Temple's inequality for hard-core bosons on a square with a triangular roof

The bonds ⟨ij⟩ are 1–2, 1–4, 1–5, 2–3, 2–5, 3–4. N bosons, at most one to a site, have H = Σ [V nᵢnⱼ − t(bᵢ†bⱼ + bⱼ†bᵢ)]. Enclose the lowest eigenvalue E₀ for
  (a) N = 2; t = 1; V = 1
  (b) N = 2; t = 1; V = −1
  (c) N = 2; t = 3; V = −4

Bounds on energies and overlaps are rounded outwards (lower ones down, upper ones up). Percentages come from the rounded numbers as printed.

(a) No off-diagonal element is positive, so by Perron–Frobenius some ground state is nonnegative and has every symmetry. Up to the site permutation (1 2)(3 4), the amplitudes (with their weights) are ψ₁ on 11000 (1), ψ₂ on 10100 (2), ψ₃ on 10010 (2), ψ₄ on 10001 (2), ψ₅ on 00110 (1), ψ₆ on 00101 (2). The weight w counts the configurations that share an amplitude. H is symmetric for the squared norm Σ wψ², and ⟨H⟩ = Σ wψ(Hψ)/Σ wψ². On the amplitudes, H acts as
  (Hψ)₁ = ψ₁ − 2ψ₂ − 2ψ₄
  (Hψ)₂ = −ψ₁ − 2ψ₃ − ψ₅ − ψ₆
  (Hψ)₃ = −2ψ₂ + ψ₃ − ψ₆
  (Hψ)₄ = −ψ₁ − ψ₆
  (Hψ)₅ = −2ψ₂ + ψ₅
  (Hψ)₆ = −ψ₂ − ψ₃ − ψ₄ − ψ₆

Delete row and column 2. What is left maps (3, 2, 4, 1, 5) to (−5, −3, −8, 1, −11), so none of its levels is below the smallest entry-by-entry ratio of the second vector to the first (Barta). By interlacing, the second level of these equations is at least β = −11/5. Then ⟨(H − E₀)(H − β)⟩ ≥ 0 gives E₀ ≥ ⟨H⟩ − σ²/(β − ⟨H⟩), for a state of variance σ² with ⟨H⟩ < β (Temple), while E₀ ≤ ⟨H⟩.

ψ = (3, 4, 3, 2, 2, 4) has Hψ = (−9, −15, −9, −7, −6, −13), and
  ⟨ψ|ψ⟩ = 9 + 32 + 18 + 8 + 4 + 32 = 103
  ⟨ψ|Hψ⟩ = −27 − 120 − 54 − 28 − 12 − 104 = −345
  ⟨Hψ|Hψ⟩ = 81 + 450 + 162 + 98 + 36 + 338 = 1165
So ⟨H⟩ = −345/103 ≤ −3.3495 and σ² = 1165/103 − (345/103)² ≈ 0.0914. In terms of the three sums, Temple's bound is (β⟨ψ|Hψ⟩ − ⟨Hψ|Hψ⟩)/(β⟨ψ|ψ⟩ − ⟨ψ|Hψ⟩), so E₀ ≥ [−(11/5)·(−345) − 1165]/[−(11/5)·103 + 345] = −1015/296 ≥ −3.4291.

ψ = (6, 9, 6, 4, 4, 8) has Hψ = (−20, −30, −20, −14, −14, −27), and
  ⟨ψ|ψ⟩ = 36 + 162 + 72 + 32 + 16 + 128 = 446
  ⟨ψ|Hψ⟩ = −120 − 540 − 240 − 112 − 56 − 432 = −1500
  ⟨Hψ|Hψ⟩ = 400 + 1800 + 800 + 392 + 196 + 1458 = 5046
So ⟨H⟩ = −1500/446 = −750/223 ≤ −3.3632 and σ² = 5046/446 − (1500/446)² ≈ 0.0026. Then E₀ ≥ [−(11/5)·(−1500) − 5046]/[−(11/5)·446 + 1500] = −4365/1297 ≥ −3.3655. This state's squared overlap with the ground state is at least (β − ⟨H⟩)/(β − E₀) (Eckart), and so by the lower bound at least 0.998.

Hence −3.3655 ≤ E₀ ≤ −3.3632, a gap of 0.068% of the trial energy's depth below the best unsymmetrized configuration (at 0). Numerically (uncertified) E₀ ≈ −3.36394, so the lower bound has 68% of the slack.

(b) Now
  (Hψ)₁ = −ψ₁ − 2ψ₂ − 2ψ₄
  (Hψ)₂ = −ψ₁ − 2ψ₃ − ψ₅ − ψ₆
  (Hψ)₃ = −2ψ₂ − ψ₃ − ψ₆
  (Hψ)₄ = −ψ₁ − 2ψ₄ − ψ₆
  (Hψ)₅ = −2ψ₂ − ψ₅
  (Hψ)₆ = −ψ₂ − ψ₃ − ψ₄ − ψ₆

Delete row and column 2. What is left maps (4, 1, 4, 1, 2) to (−12, −3, −14, −1, −7), so β = −7/2.

ψ = (4, 4, 3, 3, 2, 3) has Hψ = (−18, −15, −14, −13, −10, −13), and
  ⟨ψ|ψ⟩ = 16 + 32 + 18 + 18 + 4 + 18 = 106
  ⟨ψ|Hψ⟩ = −72 − 120 − 84 − 78 − 20 − 78 = −452
  ⟨Hψ|Hψ⟩ = 324 + 450 + 392 + 338 + 100 + 338 = 1942
So ⟨H⟩ = −452/106 = −226/53 ≤ −4.2641 and σ² = 1942/106 − (452/106)² ≈ 0.1378. Then E₀ ≥ [−(7/2)·(−452) − 1942]/[−(7/2)·106 + 452] = −40/9 ≥ −4.4445.

ψ = (15, 13, 11, 11, 8, 11) has Hψ = (−63, −56, −48, −48, −34, −46), and
  ⟨ψ|ψ⟩ = 225 + 338 + 242 + 242 + 64 + 242 = 1353
  ⟨ψ|Hψ⟩ = −945 − 1456 − 1056 − 1056 − 272 − 1012 = −5797
  ⟨Hψ|Hψ⟩ = 3969 + 6272 + 4608 + 4608 + 1156 + 4232 = 24845
So ⟨H⟩ = −5797/1353 = −527/123 ≤ −4.2845 and σ² = 24845/1353 − (5797/1353)² ≈ 0.0055. Then E₀ ≥ [−(7/2)·(−5797) − 24845]/[−(7/2)·1353 + 5797] = −9111/2123 ≥ −4.2916. This state's squared overlap with the ground state is at least 0.991.

Hence −4.2916 ≤ E₀ ≤ −4.2845, a gap of 0.22% of the trial energy's depth below the best unsymmetrized configuration (at −1). Numerically E₀ ≈ −4.28569, so the lower bound has 83% of the slack.

(c) Now
  (Hψ)₁ = −4ψ₁ − 6ψ₂ − 6ψ₄
  (Hψ)₂ = −3ψ₁ − 6ψ₃ − 3ψ₅ − 3ψ₆
  (Hψ)₃ = −6ψ₂ − 4ψ₃ − 3ψ₆
  (Hψ)₄ = −3ψ₁ − 7ψ₄ − 3ψ₆
  (Hψ)₅ = −6ψ₂ − 4ψ₅
  (Hψ)₆ = −3ψ₂ − 3ψ₃ − 3ψ₄ − 3ψ₆

Delete row and column 2. What is left maps (4, 1, 4, 1, 2) to (−40, −10, −46, −4, −21), so β = −23/2.

ψ = (4, 3, 3, 3, 2, 3) has Hψ = (−52, −45, −39, −42, −26, −36), and
  ⟨ψ|ψ⟩ = 16 + 18 + 18 + 18 + 4 + 18 = 92
  ⟨ψ|Hψ⟩ = −208 − 270 − 234 − 252 − 52 − 216 = −1232
  ⟨Hψ|Hψ⟩ = 2704 + 4050 + 3042 + 3528 + 676 + 2592 = 16592
So ⟨H⟩ = −1232/92 = −308/23 ≤ −13.3913 and σ² = 16592/92 − (1232/92)² ≈ 1.0208. Then E₀ ≥ [−(23/2)·(−1232) − 16592]/[−(23/2)·92 + 1232] = −404/29 ≥ −13.9311.

ψ = (14, 11, 10, 11, 7, 9) has Hψ = (−188, −150, −133, −146, −94, −123), and
  ⟨ψ|ψ⟩ = 196 + 242 + 200 + 242 + 49 + 162 = 1091
  ⟨ψ|Hψ⟩ = −2632 − 3300 − 2660 − 3212 − 658 − 2214 = −14676
  ⟨Hψ|Hψ⟩ = 35344 + 45000 + 35378 + 42632 + 8836 + 30258 = 197448
So ⟨H⟩ = −14676/1091 ≤ −13.4518 and σ² = 197448/1091 − (14676/1091)² ≈ 0.0259. Then E₀ ≥ [−(23/2)·(−14676) − 197448]/[−(23/2)·1091 + 14676] ≥ −13.4652. This state's squared overlap with the ground state is at least 0.993.

Hence −13.4652 ≤ E₀ ≤ −13.4518, a gap of 0.14% of the trial energy's depth below the best unsymmetrized configuration (at −4). Numerically E₀ ≈ −13.4541, so the lower bound has 83% of the slack.